Three Coulomb attractions of strengths 2, 1 and 3 between masses 1, 1 and 3

In the 3D continuum (ħ = 1), three particles with masses 1, 1 and 3 have
H = p₁²/2 + p₂²/2 + p₃²/6 − 2/r₁₂ − 1/r₁₃ − 3/r₂₃.
E is the bottom of the spectrum at zero total momentum, with no exchange symmetry imposed.

Final and intermediate bounds are rounded outwards (lower ones down, upper ones up), with their coefficients rounded in the safe direction. Gaps come from the printed bounds.

1. Pairs. If the momentum k is conjugate to a separation r, then ak² − g/r is a hydrogen atom, so at least −g²/(4a). A sum of such terms is at least the sum of their minima. If each particle splits its kinetic energy equally among its pairs, they get a = 1/2, 1/3, 1/3, and E ≥ −(4/(1/2) + 1/(1/3) + 9/(1/3))/4 = −9.5.

2. Pairs at zero total momentum. Each of these momenta is conjugate to its pair's separation, and is squared using p₁ + p₂ + p₃ = 0:
k₁₂ = 0.7p₁ − 0.3p₂, k₁₂² = 0.7p₁² + 0.3p₂² − 0.21p₃²
k₁₃ = 0.8p₁ − p₃/5, k₁₃² = 0.8p₁² − 0.16p₂² + p₃²/5
k₂₃ = 0.6p₂ − 0.4p₃, k₂₃² = −0.24p₁² + 0.6p₂² + 0.4p₃²
The kinetic energy is at least 0.609k₁₂² + 0.272k₁₃² + 0.6k₂₃², term by term:
p₁²: 0.7·0.609 + 0.8·0.272 − 0.24·0.6 ≤ 1/2
p₂²: 0.3·0.609 − 0.16·0.272 + 0.6·0.6 ≤ 1/2
p₃²: −0.21·0.609 + 0.2·0.272 + 0.4·0.6 ≤ 1/6
So E ≥ −(4/0.609 + 1/0.272 + 9/0.6)/4 ≥ −6.312.

3. Local energy. The positive ψ = exp(−r₁₂ − 3r₁₃/4 − 9r₂₃/4) cancels every 1/r, and by Barta's inequality E is at least the least value of
Hψ/ψ = −1 − 3/8 − 27/8 − (3/4)·cos θ₁ − (9/4)·cos θ₂ − (9/16)·cos θ₃,
where θᵢ is the triangle's angle at i. With unit vectors eᵢ along the opposite sides, taken round the triangle, Σ wᵢ cos θᵢ = w₁w₂w₃(Σ 1/wᵢ² − |Σ eᵢ/wᵢ|²)/2. Here that vector's length is at least 16/9 − 4/9 − 4/3 ≥ 0, so the cosine terms are largest on a line with particle 3 in the middle, where they give 9/4 + 3/4 − 9/16 = 39/16. So E ≥ −7.188.

4. A trial state. Any state's mean energy bounds E from above. Put r₁₂ = x + y, r₁₃ = x + z, r₂₃ = y + z, with volume r₁₂r₁₃r₂₃ dx dy dz. For the weight exp(−αx − βy − γz), let Π = αβγ. In units of 1/Π³, the overlap (the integral of 1) is 2(α + β + γ)(αβ + αγ + βγ) − 4Π, and the integral of 1/r₁₂ is 2α²β² + (α + β + γ)Π. By parts, ψ = e^(−F) has ⟨p²⟩ = ⟨∇²F⟩/2. Take ψ = exp(−r₁₂ − 3r₁₃/2 − 3r₂₃).
ψ² has (α, β, γ) = (5, 8, 9), Π = 360 and overlap 2·22·157 − 4·360 = 5468. 1/r₁₂ gives 2·40² + 7920 = 11120, 1/r₁₃ gives 2·45² + 7920 = 11970 and 1/r₂₃ gives 2·72² + 7920 = 18288.
Then p₁² gives 11120 + (3/2)·11970 = 29075, p₂² gives 11120 + 3·18288 = 65984 and p₃² gives (3/2)·11970 + 3·18288 = 72819. The kinetic energy is (1/2)·29075 + (1/2)·65984 + (1/6)·72819 = 59666 and the net attraction is 2·11120 + 11970 + 3·18288 = 89074.
Multiplying the exponents by λ gives ⟨H⟩ ≤ 10.912λ² − 16.290λ. At λ ≈ 0.7464, E ≤ −16.290²/(4·10.912) ≤ −6.079.

Result: −6.312 ≤ E ≤ −6.079. Relative to the trial state's total binding, 6.079, the gaps are 56.3% (equal shares), 3.8% (tuned shares) and 18.2% (local energy). A large basis gives −6.102 (uncertified), 0.21 above the lower bound and 0.023 below the upper.

Since ⟨k²⟩ ≥ ⟨1/r⟩², step 2 also shows that the true ground state has Σ a(⟨1/r⟩ − g/(2a))² ≤ 6.312 − 6.079 = 0.233. Hence
⟨1/r₁₂⟩ lies within √(0.233/0.609) of 2/(2·0.609), so between 1.02 and 2.27; the trial state has 1.52.
⟨1/r₁₃⟩ lies within √(0.233/0.272) of 1/(2·0.272), so between 0.91 and 2.77; the trial state has 1.63.
⟨1/r₂₃⟩ lies within √(0.233/0.6) of 3/(2·0.6), so between 1.87 and 3.13; the trial state has 2.50.

Second case. Three particles with masses 1, 1 and 3 have
H = p₁²/2 + p₂²/2 + p₃²/6 − 2/r₁₂ − 1/r₁₃ − 4/r₂₃.

1. Pairs. If each particle splits its kinetic energy equally among its pairs, they get a = 1/2, 1/3, 1/3, and E ≥ −(4/(1/2) + 1/(1/3) + 16/(1/3))/4 = −14.75.

2. Pairs at zero total momentum.
k₁₂ = 0.8p₁ − p₂/5, k₁₂² = 0.8p₁² + p₂²/5 − 0.16p₃²
k₁₃ = 0.9p₁ − p₃/10, k₁₃² = 0.9p₁² − 0.09p₂² + p₃²/10
k₂₃ = 0.65p₂ − 0.35p₃, k₂₃² = −0.2275p₁² + 0.65p₂² + 0.35p₃²
The kinetic energy is at least 0.523k₁₂² + 0.252k₁₃² + 0.643k₂₃², term by term:
p₁²: 0.8·0.523 + 0.9·0.252 − 0.2275·0.643 ≤ 1/2
p₂²: 0.2·0.523 − 0.09·0.252 + 0.65·0.643 ≤ 1/2
p₃²: −0.16·0.523 + 0.1·0.252 + 0.35·0.643 ≤ 1/6
So E ≥ −(4/0.523 + 1/0.252 + 16/0.643)/4 ≥ −9.125.

3. Local energy. The positive ψ = exp(−r₁₂ − 3r₁₃/4 − 3r₂₃) cancels every 1/r, and by Barta's inequality E is at least the least value of
Hψ/ψ = −1 − 3/8 − 6 − (3/4)·cos θ₁ − 3·cos θ₂ − (3/4)·cos θ₃,
where θᵢ is the triangle's angle at i. Dropping the square leaves (3·(3/4)/(3/4) + 3·(3/4)/(3/4) + (3/4)·(3/4)/3)/2 = 99/32. So E ≥ −10.469.

4. A trial state. Take ψ = exp(−r₁₂ − 3r₁₃/2 − 7r₂₃/2).
ψ² has (α, β, γ) = (5, 9, 10), Π = 450 and overlap 2·24·185 − 4·450 = 7080. 1/r₁₂ gives 2·45² + 10800 = 14850, 1/r₁₃ gives 2·50² + 10800 = 15800 and 1/r₂₃ gives 2·90² + 10800 = 27000.
Then p₁² gives 14850 + (3/2)·15800 = 38550, p₂² gives 14850 + (7/2)·27000 = 109350 and p₃² gives (3/2)·15800 + (7/2)·27000 = 118200. The kinetic energy is (1/2)·38550 + (1/2)·109350 + (1/6)·118200 = 93650 and the net attraction is 2·14850 + 15800 + 4·27000 = 153500.
Multiplying the exponents by λ gives ⟨H⟩ ≤ 13.228λ² − 21.680λ. At λ ≈ 0.8195, E ≤ −21.680²/(4·13.228) ≤ −8.883.

Result: −9.125 ≤ E ≤ −8.883. Relative to the trial state's total binding, 8.883, the gaps are 66.0% (equal shares), 2.7% (tuned shares) and 17.9% (local energy). A large basis gives −8.906 (uncertified).

Since ⟨k²⟩ ≥ ⟨1/r⟩², step 2 also shows that the true ground state has Σ a(⟨1/r⟩ − g/(2a))² ≤ 9.125 − 8.883 = 0.242. Hence
⟨1/r₁₂⟩ lies within √(0.242/0.523) of 2/(2·0.523), so between 1.23 and 2.60; the trial state has 1.72.
⟨1/r₁₃⟩ lies within √(0.242/0.252) of 1/(2·0.252), so between 1.00 and 2.97; the trial state has 1.83.
⟨1/r₂₃⟩ lies within √(0.242/0.643) of 4/(2·0.643), so between 2.49 and 3.73; the trial state has 3.13.

Third case. Three particles with masses 1, 1 and 3 have
H = p₁²/2 + p₂²/2 + p₃²/6 − 2/r₁₂ − 3/r₁₃ − 4/r₂₃.

1. Pairs. If each particle splits its kinetic energy equally among its pairs, they get a = 1/2, 1/3, 1/3, and E ≥ −(4/(1/2) + 9/(1/3) + 16/(1/3))/4 = −20.75.

2. Pairs at zero total momentum.
k₁₂ = 0.6p₁ − 0.4p₂, k₁₂² = 0.6p₁² + 0.4p₂² − 0.24p₃²
k₁₃ = 0.8p₁ − p₃/5, k₁₃² = 0.8p₁² − 0.16p₂² + p₃²/5
k₂₃ = 0.73p₂ − 0.27p₃, k₂₃² = −0.1971p₁² + 0.73p₂² + 0.27p₃²
The kinetic energy is at least 0.374k₁₂² + 0.489k₁₃² + 0.587k₂₃², term by term:
p₁²: 0.6·0.374 + 0.8·0.489 − 0.1971·0.587 ≤ 1/2
p₂²: 0.4·0.374 − 0.16·0.489 + 0.73·0.587 ≤ 1/2
p₃²: −0.24·0.374 + 0.2·0.489 + 0.27·0.587 ≤ 1/6
So E ≥ −(4/0.374 + 9/0.489 + 16/0.587)/4 ≥ −14.09.

3. Local energy. The positive ψ = exp(−r₁₂ − 9r₁₃/4 − 3r₂₃) cancels every 1/r, and by Barta's inequality E is at least the least value of
Hψ/ψ = −1 − 27/8 − 6 − (9/4)·cos θ₁ − 3·cos θ₂ − (9/4)·cos θ₃,
where θᵢ is the triangle's angle at i. Dropping the square leaves (3·(9/4)/(9/4) + 3·(9/4)/(9/4) + (9/4)·(9/4)/3)/2 = 123/32. So E ≥ −14.22.

4. A trial state. Take ψ = exp(−r₁₂ − 5r₁₃/2 − 3r₂₃).
ψ² has (α, β, γ) = (7, 8, 11), Π = 616 and overlap 2·26·221 − 4·616 = 9028. 1/r₁₂ gives 2·56² + 16016 = 22288, 1/r₁₃ gives 2·77² + 16016 = 27874 and 1/r₂₃ gives 2·88² + 16016 = 31504.
Then p₁² gives 22288 + (5/2)·27874 = 91973, p₂² gives 22288 + 3·31504 = 116800 and p₃² gives (5/2)·27874 + 3·31504 = 164197. The kinetic energy is (1/2)·91973 + (1/2)·116800 + (1/6)·164197 = 395258/3 and the net attraction is 2·22288 + 3·27874 + 4·31504 = 254214.
Multiplying the exponents by λ gives ⟨H⟩ ≤ 14.594λ² − 28.158λ. At λ ≈ 0.9647, E ≤ −28.158²/(4·14.594) ≤ −13.58.

Result: −14.09 ≤ E ≤ −13.58. Relative to the trial state's total binding, 13.58, the gaps are 52.8% (equal shares), 3.8% (tuned shares) and 4.7% (local energy). A large basis gives −13.59 (uncertified).

Since ⟨k²⟩ ≥ ⟨1/r⟩², step 2 also shows that the true ground state has Σ a(⟨1/r⟩ − g/(2a))² ≤ 14.09 − 13.58 = 0.51. Hence
⟨1/r₁₂⟩ lies within √(0.51/0.374) of 2/(2·0.374), so between 1.50 and 3.85; the trial state has 2.38.
⟨1/r₁₃⟩ lies within √(0.51/0.489) of 3/(2·0.489), so between 2.04 and 4.09; the trial state has 2.98.
⟨1/r₂₃⟩ lies within √(0.51/0.587) of 4/(2·0.587), so between 2.47 and 4.34; the trial state has 3.37.